How low can the lattice energy of rigid-ion ScAlO₃ be, over all crystal structures?

Ions are modelled as classical hard spheres with central point charges: Sc³⁺ of radius 0.75 Å, Al³⁺ of radius 0.55 Å and O²⁻ of radius 1.4 Å. Two ions that don't overlap have the energy Z_i Z_j/r, with r in Å, so the unit is e²/(4πε₀ Å), about 14.4 eV. The radii only define a model, which needn't reproduce a real compound. Bound E₀, the infimum of the Ewald energy per formula unit over all periodic arrangements with the composition ScAlO₃, at any density and with any cell.

Bounds are rounded outwards (lower ones down, upper ones up), and the separate crystals' energies up. Gaps come from the printed bounds, as does the final percentage saved, which is rounded up.

Onsager spreads each charge over its ion's surface. By Newton's theorem no pair energy changes, and the total with the self-energies Z²/(2R) is a nonnegative field energy. So E₀ ≥ −(9/0.75 + 9/0.55 + 12/1.4)/2 ≈ −(12 + 16.3636 + 8.5714)/2 ≥ −18.47. Shells of like sign may overlap, since that only lowers their repulsion. So the cations' shells can grow by δ if the anions' shrink by δ. The best δ solves 9/(0.75 + δ)² + 9/(0.55 + δ)² = 12/(1.4 − δ)², and δ = 0.48 gives E₀ ≥ −(9/1.23 + 9/1.03 + 12/0.92)/2 ≈ −(7.3171 + 8.7379 + 13.0435)/2 ≥ −14.55.

The contact distances are Sc–Sc 1.5, Sc–Al 1.3, Sc–O 2.15, Al–Al 1.1, Al–O 1.95, O–O 2.8, and the radius ratios are 0.54 and 0.39. Each structure type (or its antitype) below has its free parameters tuned within a range and is shrunk until ions touch. Only the nearest shells are listed.
type | O around Sc | O around Al | touching, to 0.5% | volume (Å³) | E, at most
ilmenite (c/a = 2.93) | 6 at 2.15, 3 at 3.47 | 3 at 1.95, 3 at 2.12 | Sc–O, Al–O, O–O | 55.7 | −11.902
tilted perovskite (c/a = 2.58) | 3 at 2.15, 6 at 2.80 | 6 at 1.98, 6 at 3.92 | Sc–O, O–O | 56.1 | −11.774
cubic perovskite | 12 at 2.80, 24 at 4.85 | 6 at 1.98, 24 at 4.43 | O–O | 62.1 | −11.251
BaNiO₃ (c/a = 0.82) | 12 at 2.81, 18 at 4.86–4.88 | 6 at 1.98, 6 at 3.80 | O–O | 62.8 | −10.886
The first is R-3 (hexagonal axes) with a = 5.088 and c/a = 2.929, Al at (0, 0, 0.345), Sc at (0, 0, 0.158), O at (0.307, −0.021, 0.253). Separate crystals, (1/2) Sc₂O₃ (corundum type, −11.621 each) + (1/2) Al₂O₃ (corundum type, −12.395 each), give −12.008, which is lower.
The ilmenite type lies 2.648 above the better smearing bound. No shells overlap in it, so all of that is field energy.

More generally, replace each pair energy by a smooth h_ij(r) that is no larger beyond contact. If the matrix of Fourier transforms ĥ_ij(k) is positive semidefinite, the sum of h over all pairs and self-pairs is a sum of squares over k, so E₀ ≥ −[h_ScSc(0) + h_AlAl(0) + 3h_OO(0)]/2. A semidefinite program takes h_ij as a Gaussian-smoothed pair energy plus a polynomial in r² times a Gaussian, and interval arithmetic verifies it. Its dual is the relaxed optimum, a set of neighbour shells (uncertified, and counted only above 0.02 neighbours) that no crystal need have. Gaps are relative to the best lattice energy found.
method | O touching Sc | O touching Al | h_ScSc(0), h_AlAl(0), h_OO(0) | lower bound | gap | seconds (per Gaussian width)
ionic radii | – | – | 12.000, 16.364, 2.857 | −18.47 | 54% | –
shifted radii | – | – | 7.317, 8.738, 4.348 | −14.55 | 21% | –
degree 3 | 6.81 | 7.81 | 5.879, 6.763, 4.370 | −12.876 | 7.2% | 1.9
degree 7 | 6.28 | 6.87 | 5.618, 6.447, 4.340 | −12.543 | 4.5% | 2.7
degree 15 | 6.31 | 6.67 | 5.6443, 6.4692, 4.2992 | −12.506 | 4.1% | 5.7
degree 23 | 6.31 | 6.67 | 5.644, 6.469, 4.299 | −12.505 | 4.1% | 7.7
So −12.505 ≤ E₀ ≤ −12.008.

nearest shells | relaxed optimum | ilmenite type
Sc around Sc | 10.9 at 3.46, 11.6 at 5.59 | 3 at 2.95, 1 at 4.71
Al around Sc | 2.14 at 3.26, 8.44 at 5.38 | 1 at 2.79, 3 at 3.66
O around Sc | 6.31 at 2.15, 9.95 at 3.72 | 6 at 2.15, 3 at 3.47
Al around Al | 10.6 at 3.07, 1.85 at 3.78 | 3 at 2.96, 1 at 4.62
O around Al | 6.67 at 1.95, 13.1 at 3.50 | 3 at 1.95, 3 at 2.12
O around O | 12.2 at 2.80, 10.8 at 4.21 | 3 at 2.80, 2 at 2.88
Without the hard cores between like charges, the bound falls to −12.996, and the optimum has O–O pairs at 2.41.

So forming ScAlO₃ from the separate crystals above can save at most 4.2% of their lattice energy.